Exactly solvable pieces for the SU(3) Heisenberg model on the bilayer breathing kagome lattice, J = (1/2, 1/3, 1)

SU(3) spins, each with three colours, sit on the infinite bilayer breathing kagome lattice. Its 2D cell has six sites (A1 to A6), and A2(1,−1) is A2 shifted by (1,−1) cells. Each cell's 15 bonds form three symmetry classes:
class 1, J₁ = 1/2: A1–A2, A1–A3, A2–A3, A4–A5, A4–A6, A5–A6 (in a layer, making triangles)
class 2, J₂ = 1/3: A1–A2(1,−1), A1–A3(0,−1), A2–A3(−1,0), A4–A5(0,−1), A4–A6(1,−1), A5–A6(1,0) (in a layer, making triangles)
class 3, J₃ = 1: A1–A4, A2–A6, A3–A5 (rungs, making dimers)
H = Σ J Pᵢⱼ counts each bond once, and Pᵢⱼ swaps two sites' colours. Bound the ground-state energy per site, e.

Decimal bounds are rounded outwards (lower ones down, upper ones up). Gaps and percentages come from the printed numbers.

Let pₖ be the mean of ⟨P⟩ over class k. The classes have 1, 1 and 1/2 bonds per site, so e = (1/2)p₁ + (1/3)p₂ + (1/2)p₃. An operator inequality on a small piece, averaged over its symmetry copies, constrains p₁, p₂ and p₃ in any state. Minimizing e under such constraints gives a lower bound. A piece's sites are numbered as listed. The sum C of all swaps within a set equals Σ (column − row) over the boxes of its Young diagram, which has at most three rows, and subsets' diagrams combine by the Littlewood–Richardson rule. Diagrams are given by row lengths, in the order of the C terms.

Single bonds allow −1 ≤ p₁, p₂, p₃ ≤ 1, so e ≥ −4/3, with the optimum p = (−1, −1, −1).

Stars.
(a) On the four-arm star {A1, A2, A3, A4, A3(0,−1)}, P₁₂+P₁₃+P₁₄+P₁₅ = C(1…5) − C(2…5) has minimum −2, at [2,2,1] [2,2] (C = −2, 0) and [3,1,1] [3,1] (C = 0, 2), and next −1, at [4,1] [4] (C = 5, 6). Its bonds 1–2, 1–3 (class 1), 1–5 (class 2) and 1–4 (class 3) give 2p₁ + p₂ + p₃ ≥ −2, which the last optimum's −4 violates.
(b) On the five-arm star {A1, A2, A3, A4, A3(0,−1), A2(1,−1)}, P₁₂+P₁₃+P₁₄+P₁₅+P₁₆ = C(1…6) − C(2…6) has minimum −2, at [3,2,1] [3,2] (C = 0, 2) and [4,1,1] [4,1] (C = 3, 5), and next −1, for example at [2³] [2,2,1] (C = −3, −2). Its bonds 1–2, 1–3 (class 1), 1–5, 1–6 (class 2) and 1–4 (class 3) give 2p₁ + 2p₂ + p₃ ≥ −2, which the last optimum's −5 violates.
By p₃ ≥ −1, (a) and (b), e = (1/4)p₃ + (1/6)(2p₁ + p₂ + p₃) + (1/12)(2p₁ + 2p₂ + p₃) ≥ −1/4 − 1/3 − 1/6 = −3/4, now at p = (−1/2, 0, −1).

Simplices gain nothing, as p = (−1/2, 0, −1) still satisfies both inequalities kept for these pieces: 3p₂ ≥ −3, from equal weights on the triangle {A1, A3(0,−1), A2(1,−1)}; and 3p₁ ≥ −3, from equal weights on the triangle {A1, A2, A3}.

Complete multipartite pieces.
(c) On the square {A1, A5, A3, A4} (opposite corners first), P₁₃+P₁₄+P₂₃+P₂₄ = C(1…4) − C(3,4) − C(1,2) has minimum −2, at [2,1,1] [2] [1,1] (C = −2, 1, −1) and [2,2] [2] [2] (C = 0, 1, 1), up to swapping like groups of sites, and next 0, for example at [2,1,1] [1,1] [1,1] (C = −2, −1, −1). Its bonds 1–3, 2–4 (class 1) and 1–4, 2–3 (class 3) give 2p₁ + 2p₃ ≥ −2, which the last optimum's −3 violates.
(d) The square {A1, A5(0,−1), A4, A3(0,−1)} (opposite corners first) has the levels of (c). Its bonds 1–4, 2–3 (class 2) and 1–3, 2–4 (class 3) give 2p₂ + 2p₃ ≥ −2, which the last optimum's −2 just meets.
By (b), (c) and (d), e = (1/9)(2p₁ + 2p₂ + p₃) + (5/36)(2p₁ + 2p₃) + (1/18)(2p₂ + 2p₃) ≥ −2/9 − 5/18 − 1/9 = −11/18, now at p = (−1/3, −1/3, −2/3).

Pieces with weighted inner bonds gain nothing, as p = (−1/3, −1/3, −2/3) still satisfies all 16 inequalities kept for these pieces, which aren't listed here.

Trial states give upper bounds.
A group of n sites, antisymmetrized in n colours, has P = −1 inside. Between groups of n and m sites with s colours in common, ⟨P⟩ = s/(nm).
Colour {A1, A4} with 1,2, {A2, A6} with 2,3 and {A3, A5} with 1,3, and repeat in every cell. Then p₁ = 1/4, p₂ = 1/4 and p₃ = −1, so e ≤ −7/24 < −0.2916.
Random colours have e = 4/9, and the trial state gains 53/72 on that.

Each row keeps the pieces above it, except in the last column. Gaps run from the exact fractions above to the −7/24 of the trial state, relative to that gain.
pieces added | inequalities kept for these pieces (the strongest for each left side) | e ≥ | gap | e ≥ from these and single bonds
single bonds | 6 | −1.3334 | 142% | −1.3334
stars | 13 | −0.7500 | 62% | −0.7500
simplices | 2 | −0.7500 | 62% | −1.3334
complete multipartite pieces | 2 | −0.6112 | 43% | −0.8334
pieces with weighted inner bonds | 16 | −0.6112 | 43% | −1.3334
The last column also rests on:
  for complete multipartite pieces, e = (1/3)p₂ + (1/4)(2p₁ + 2p₃) ≥ −1/3 − 1/2 = −5/6
Of the inequalities kept in all rows together, 27 aren't printed above, as no bound in the table needs them.

So −0.6112 ≤ e ≤ −0.2916. The trial state leaves slack 2 in (b), 1/2 in (c) and 1/2 in (d). Multiplied by 1/9, 5/36 and 1/18, that is 69.6%, 21.7% and 8.7% of the gap of 23/72. With e ≤ −7/24, single bonds and the lettered inequalities force p₁ ≤ 0.417; p₂ ≤ 0.625; p₃ ≤ 0.625.

With unweighted pieces alone, the bound depends on the number of colours as follows:
colours | inequalities that decide | e ≥
2 | p₂ + p₃ ≥ −1 (two-arm star); 2p₁ + p₃ ≥ −1 (three-arm star); 2p₂ + p₃ ≥ −1 (three-arm star) | −1/2
3 | 2p₁ + 2p₂ + p₃ ≥ −2 (five-arm star); 2p₁ + 2p₃ ≥ −2 (square); 2p₂ + 2p₃ ≥ −2 (square) | −11/18
4 | p₃ ≥ −1 (bond); 2p₁ + p₂ + p₃ ≥ −3 (four-arm star); 2p₁ + 2p₂ + p₃ ≥ −3 (five-arm star) | −1
5 | p₁ ≥ −1 (bond); p₃ ≥ −1 (bond); 2p₁ + 2p₂ + p₃ ≥ −4 (five-arm star) | −7/6
6 or 8 | p₁ ≥ −1 (bond); p₂ ≥ −1 (bond); p₃ ≥ −1 (bond) | −4/3